Exactly solvable pieces for the spin-1 Heisenberg model on the frustrated bilayer kagome lattice, J = (1, 1, 1)

Spins 1 sit on the infinite frustrated bilayer kagome lattice. Its 2D cell has six sites (A1 to A6), and A3(−1,1) is A3 shifted by (−1,1) cells. Each cell's 27 bonds form three symmetry classes:
class 1, J₁ = 1: A1–A3, A1–A3(−1,1), A1–A5, A1–A5(0,1), A2–A4, A2–A4(1,−1), A2–A6, A2–A6(1,0), A3–A5, A3–A5(1,0), A4–A6, A4–A6(0,1) (in a layer, making separate nets)
class 2, J₂ = 1: A1–A4, A2–A3, A5–A6 (rungs, making dimers)
class 3, J₃ = 1: A1–A2, A1–A2(−1,1), A1–A6, A1–A6(0,1), A2–A5, A2–A5(1,0), A3–A4, A3–A4(1,−1), A3–A6, A3–A6(1,0), A4–A5, A4–A5(0,1) (diagonals between the layers, making a connected net)
H = Σ J Sᵢ·Sⱼ counts each bond once, with ħ = 1. Bound the ground-state energy per site, e.

Decimal bounds are rounded outwards (lower ones down, upper ones up). Gaps and percentages come from the printed numbers.

Let cₖ be the mean of ⟨S·S⟩ over class k. The classes have 2, 1/2 and 2 bonds per site, so e = 2c₁ + (1/2)c₂ + 2c₃. An operator inequality on a small piece, averaged over its symmetry copies, constrains c₁, c₂ and c₃ in any state. Minimizing e under such constraints gives a lower bound. A piece's sites are numbered as listed, and a sum of spins shares its letter with its quantum number.

Single bonds allow −2 ≤ c₁, c₂, c₃ ≤ 1, so e ≥ −9, with the optimum c = (−2, −2, −2).

Stars.
(a) On the nine-arm star {A1, A2, A3, A4, A5, A6, A5(0,1), A6(0,1), A2(−1,1), A3(−1,1)}, K = S₂+…+S₁₀ and T = S₁+K give S₁·K = (1/2)T(T+1) − (1/2)K(K+1) − 1, with minimum −10 at (K, T) = (9, 8) (next −9 at (8, 7), then −8 at (7, 6)). Its bonds 1–3, 1–5, 1–7, 1–10 (class 1), 1–4 (class 2) and 1–2, 1–6, 1–8, 1–9 (class 3) give 4c₁ + c₂ + 4c₃ ≥ −10, which the last optimum's −18 violates.
By (a), e = (1/2)(4c₁ + c₂ + 4c₃) ≥ −5, now at c = (−5/4, −1, −1).

Simplices.
(b) On the 6-site simplex {A1, A2, A3, A4, A5, A6}, T = S₁+…+S₆ gives (the sum of all pairs' products among S₁, S₂, S₃, S₄, S₅, S₆) = (1/2)T(T+1) − 6, with minimum −6 at T = 0 (next −5 at 1, then −3 at 2). Its six class-1, three class-2 and six class-3 bonds give 6c₁ + 3c₂ + 6c₃ ≥ −6, which the last optimum's −33/2 violates.
By c₂ ≤ 1 and (b), e = (1/2)(−c₂) + (1/3)(6c₁ + 3c₂ + 6c₃) ≥ −1/2 − 2 = −5/2, now at c = (−1/4, 1, −5/4).

Complete multipartite pieces.
(c) On the complete multipartite graph of 1 + 1 + 2 + 2 sites {A2, A3, A1, A5, A4, A6}, K = S₃+S₄, L = S₅+S₆ and T = S₁+S₂+K+L give S₁·S₂ + S₁·K + S₁·L + S₂·K + S₂·L + K·L = (1/2)T(T+1) − (1/2)L(L+1) − (1/2)K(K+1) − 2, with minimum −8 at (K, L, T) = (2, 2, 0) (next −7 at (2, 2, 1)). Its four class-1, three class-2 and six class-3 bonds give 4c₁ + 3c₂ + 6c₃ ≥ −8, which the last optimum's −11/2 satisfies.
They gain nothing, as c = (−1/4, 1, −5/4) still satisfies all 14 inequalities kept for these pieces. The others aren't listed here.

Pieces with weighted inner bonds.
(d) On the 9-site piece {A1, A2, A3, A5, A6, A5(0,1), A6(0,1), A2(−1,1), A3(−1,1)}, K = S₂+S₃+S₄+S₅, L = S₆+S₇+S₈+S₉, M = K+L and T = S₁+M give 3S₁·M + S₆·S₇ + S₆·S₈ + S₆·S₉ + S₇·S₈ + S₇·S₉ + S₈·S₉ + S₂·S₃ + S₂·S₄ + S₂·S₅ + S₃·S₄ + S₃·S₅ + S₄·S₅ = (3/2)T(T+1) − (3/2)M(M+1) + (1/2)L(L+1) + (1/2)K(K+1) − 11, with minimum −17 at (K, L, M, T) = (2, 2, 4, 3), (2, 3, 5, 4) and (3, 3, 6, 5) (next −16), up to swapping like groups of sites. Its eight class-1, four class-2 and eight class-3 bonds, counted with their weights, give 16c₁ + 4c₂ + 16c₃ ≥ −17, which the last optimum's −20 violates.
By (d), e = (1/8)(16c₁ + 4c₂ + 16c₃) ≥ −17/8, now at c = (−4/5, 3/4, −9/20).

Trial states give upper bounds.
Point the spins in a plane, with A1 at 0°, A2 at 120°, A3 at 120°, A4 at 0°, A5 at 240°, A6 at 240° in every cell. Then c₁ = cos 120°, c₂ = cos 0° and c₃ = cos 120°, so e ≤ −3/2 = −1.5.
Put A4, A5 and A6 down and A1, A2 and A3 up in every cell. Then 8 of 12, 1 of 3 and 8 of 12 bonds are antiparallel, so c = (−1/3, 1/3, −1/3) and e ≤ −7/6 < −1.1666.
On each antiparallel bond of class 1 or 3, with i up and j down, now apply exp(−2iθ SˣᵢSʸⱼ), and write s = sin θ, u = cos θ. These gates commute, and a partner of spin S shortens a site's mean spin by u^(2S). Summing 2S over a site's partners gives m = 8 (A1, A4) and 12 (A2, A3, A5, A6). With g = uᵐ⁻¹, a gated bond's ⟨S·S⟩ is multiplied by gᵢgⱼ + s(gᵢ + gⱼ), and any other's by u^(2S) for each partner that its ends don't share:
  c₁ = (1/3)u¹² − (1/3)u¹⁸ − (1/3)u²² − (1/3)su⁷ − su¹¹
  c₂ = 2/3 − (1/3)u¹⁶
  c₃ = (1/3)u¹² − (1/3)u¹⁸ − (1/3)u²² − (1/3)su⁷ − su¹¹
At s = 0.12, c ≈ (−0.4200, 0.3699, −0.4200) and e ≤ −1.4950.
Or isolate the braced square {A5, A6, A1, A2(−1,0)} and the bond {A3, A4}, repeated in every cell. Rotation-averaged ground states make all other bonds vanish. On {A5, A6, A1, A2(−1,0)}, K = S₃+S₄ and T = S₁+S₂+K give S₁·S₂ + S₁·K + S₂·K = (1/2)T(T+1) − (1/2)K(K+1) − 2, with minimum −5 at (K, T) = (2, 0). So e ≤ (−5 − 2)/6 = −7/6 < −1.1666.

Each row keeps the pieces above it, except in the last column. Gaps run from the exact fractions above to the −3/2 of the coplanar state, relative to its magnitude.
pieces added | inequalities kept for these pieces (the strongest for each left side) | e ≥ | gap | e ≥ from these and single bonds
single bonds | 6 | −9.0000 | 500% | −9.0000
stars | 19 | −5.0000 | 233% | −5.0000
simplices | 6 | −2.5000 | 67% | −2.5000
complete multipartite pieces | 14 | −2.5000 | 67% | −4.2500
pieces with weighted inner bonds | 621 | −2.1250 | 42% | −2.1250
The last column also rests on:
  8c₁ + 8c₃ ≥ −18, from equal weights on the complete bipartite graph of 2 + 8 sites {A1, A4, A2, A3, A5, A6, A5(0,1), A6(0,1), A2(−1,1), A3(−1,1)}
  for complete multipartite pieces, e = (1/3)c₁ + (1/6)(4c₁ + 3c₂ + 6c₃) + (1/8)(8c₁ + 8c₃) ≥ −2/3 − 4/3 − 9/4 = −17/4
Of the inequalities kept in all rows together, 655 aren't printed above, as no bound in the table needs them.

So −2.1250 ≤ e ≤ −1.5000. With e ≤ −3/2, single bonds and the lettered inequalities force c₂ ≥ −1.000.

Varying J₂ alone also uses:
  12c₁ + 4c₂ + 12c₃ ≥ −12, from weights 2 (1–2, 1–3, 1–4, 1–5, 1–6, 1–7, 1–8, 1–9) and 1 (2–3, 2–4, 2–5, 3–4, 3–5, 4–5, 6–7, 6–8, 6–9, 7–8, 7–9, 8–9) on the 9-site piece {A1, A2, A3, A5, A6, A5(0,1), A6(0,1), A2(−1,1), A3(−1,1)}
The bound is then a broken line:
J₂ | optimal c | e ≥
0 to 1 | (−4/5, 1, −41/80) | −21/8 + (1/2)J₂
1 to 4/3 | (−4/5, 3/4, −9/20) | −5/2 + (3/8)J₂
4/3 to 2 | (−4/5, 0, −1/5) | −2